Enclosing the natural occupation numbers of quartet NaC

NaC has a bond of 2.24 Å, with z pointing from Na to C. Ĥ is the Coulomb Hamiltonian of 5 electrons (12 more are frozen) in 8 orbitals: 5σ² 6σ¹ 2π² of Hartree–Fock (ROHF) in cc-pVTZ, and the 4 virtual combinations closest to the ANO-RCC-MB space. Its rounded integrals define a finite-basis problem, not the continuum one. Energies are in mEh, with totals counted from E(ROHF) = −199.595 Eh. The spin-averaged Fock levels are 5σ −576 (86% on C), 6σ −27 (94% on C), 2π −12 (94% on C), 7σ 12 (97% on Na), 3π 83 (94% on Na) and 8σ 178 (84% on Na). Percentages are uncertified weights of orbitals on atoms and, below, of vectors in excitations i → a of the ROHF determinant (only the largest are listed).

ψ is the lowest of 144 ⁴A₂ states (in C₂v), and n₁ ≥ … ≥ n₈ are the eigenvalues of its spin-summed one-electron density matrix. Given sharp floors L under its energy and β under the next level, bound them from the energies E and occupations of trial states φ: configuration interaction truncated by excitation rank. Bounds are rounded outwards. Widths are taken from the printed bounds; other table entries, intermediate steps and diagnostics use unrounded values.

As an exception, sums of occupations come from their rounded bounds. The margin (±) from Weyl's inequality is rounded up.

The second ⁴A₂ level (79% 6σ → 7σ), rounded down, is β = 101. A verified Cholesky factorization of Ĥ − β plus a rank-one term proves that only ψ lies below it (this step needs the whole matrix, and is not timed below). A converged Temple bound gives L ≈ −10.5122. By Eckart, the angle between φ and ψ has sin²θ ≤ (E − L)/(β − L). Half of any orbital's occupation is a probability, sin²α, and no measurement separates two states by more than their angle, so α moves by at most θ. By min–max this holds for each n_k.

CISD lies 0.52343 above L, so θ ≤ arcsin √(0.52343/111.512) ≈ 0.06857. Its n₅ = 0.0129 has α = 0.0804, so ψ's lies between 2 sin²(0.0804 − θ) and 2 sin²(0.0804 + θ), in [0.0002, 0.0441]. Its n₁ = 1.9837 has α = 1.4803, so ψ's lies between 2 sin²(1.4803 − θ) and 2 sin²(1.4803 + θ), in [1.949, 2]. Weyl's inequality with the trace distance gives only n₅ = 0.0129 ± 0.138, which does not even prove it positive. The last column divides by the uncertified true n₅ = 0.0149.
φ | dimension | ms to find φ | E − L | θ ≤ | true θ (uncertified) | n₁ of φ | of ψ | n₅ of φ | of ψ | width/n₅
ROHF | 1 | <0.1 | 10.5 | 0.313 | 0.15 | 2 | [1.811, 2] | 0 | [0, 0.189] | 13
CIS | 14 | 0.2 | 9.35 | 0.294 | 0.14 | 1.9977 | [1.792, 2] | 0.0018 | [0, 0.203] | 14
CISD | 59 | 0.3 | 0.523 | 0.0686 | 0.023 | 1.9837 | [1.949, 2] | 0.0129 | [0.0002, 0.0441] | 2.9
CISDT | 116 | 0.6 | 0.00134 | 0.00347 | 0.00080 | 1.9821 | [1.9807, 1.9834] | 0.0148 | [0.0136, 0.0161] | 0.17
CISDTQ | 142 | 0.9 | 7.92×10⁻⁵ | 0.000843 | 0.00015 | 1.9821 | [1.98175, 1.98240] | 0.0149 | [0.01456, 0.01515] | 0.040

With CISDTQ's θ ≤ 0.000843:
occupation | φ's natural orbital | in φ | α | in ψ
n₁ | 100% 5σ | 1.98207 | 1.47598 | [1.98175, 1.98240]
n₂ | 100% 6σ | 0.99598 | 0.78339 | [0.9942, 0.9977]
n₃, n₄ | 100% 2π | 0.99593 | 0.78336 | [0.9942, 0.9977]
n₅ | 77% 8σ | 0.01485 | 0.08628 | [0.01456, 0.01515]
n₆, n₇ | 100% 3π | 0.00633 | 0.05628 | [0.00614, 0.00652]
n₈ | 77% 7σ | 0.00257 | 0.03586 | [0.00245, 0.00270]

The weak occupations, from n₅ on, add up to [0.0292, 0.0309], while 5 less the others gives [0.024, 0.036]. Between 0.02 and 1.98, a common rule for choosing active orbitals, lie n₂ to n₄, and provably no others. Lowering L by 0.1 would widen n₅ to [0.006, 0.027], by 1 to [0, 0.065] and by 10 to [0, 0.272].

Varying Na–C, with new orbitals, CISDTQ gives:
Na–C | E − L | β − L | θ ≤ | n₁ of φ | of ψ | n₅ of φ | of ψ
1.90 Å | 0.000120 | 122 | 0.000992 | 1.9829 (5σ) | [1.98249, 1.98323] | 0.0129 (8σ) | [0.01253, 0.01318]
2.24 Å | 7.92×10⁻⁵ | 112 | 0.000843 | 1.9821 (5σ) | [1.98175, 1.98240] | 0.0149 (8σ) | [0.01456, 0.01515]
2.60 Å | 4.94×10⁻⁵ | 91 | 0.000736 | 1.9799 (5σ) | [1.97958, 1.98018] | 0.0195 (8σ) | [0.01922, 0.01981]
3.00 Å | 3.22×10⁻⁵ | 68 | 0.000690 | 1.9758 (5σ) | [1.97550, 1.97611] | 0.0276 (8σ) | [0.02723, 0.02788]

So n₅ rises at each step from 1.90 Å to 3.00 Å.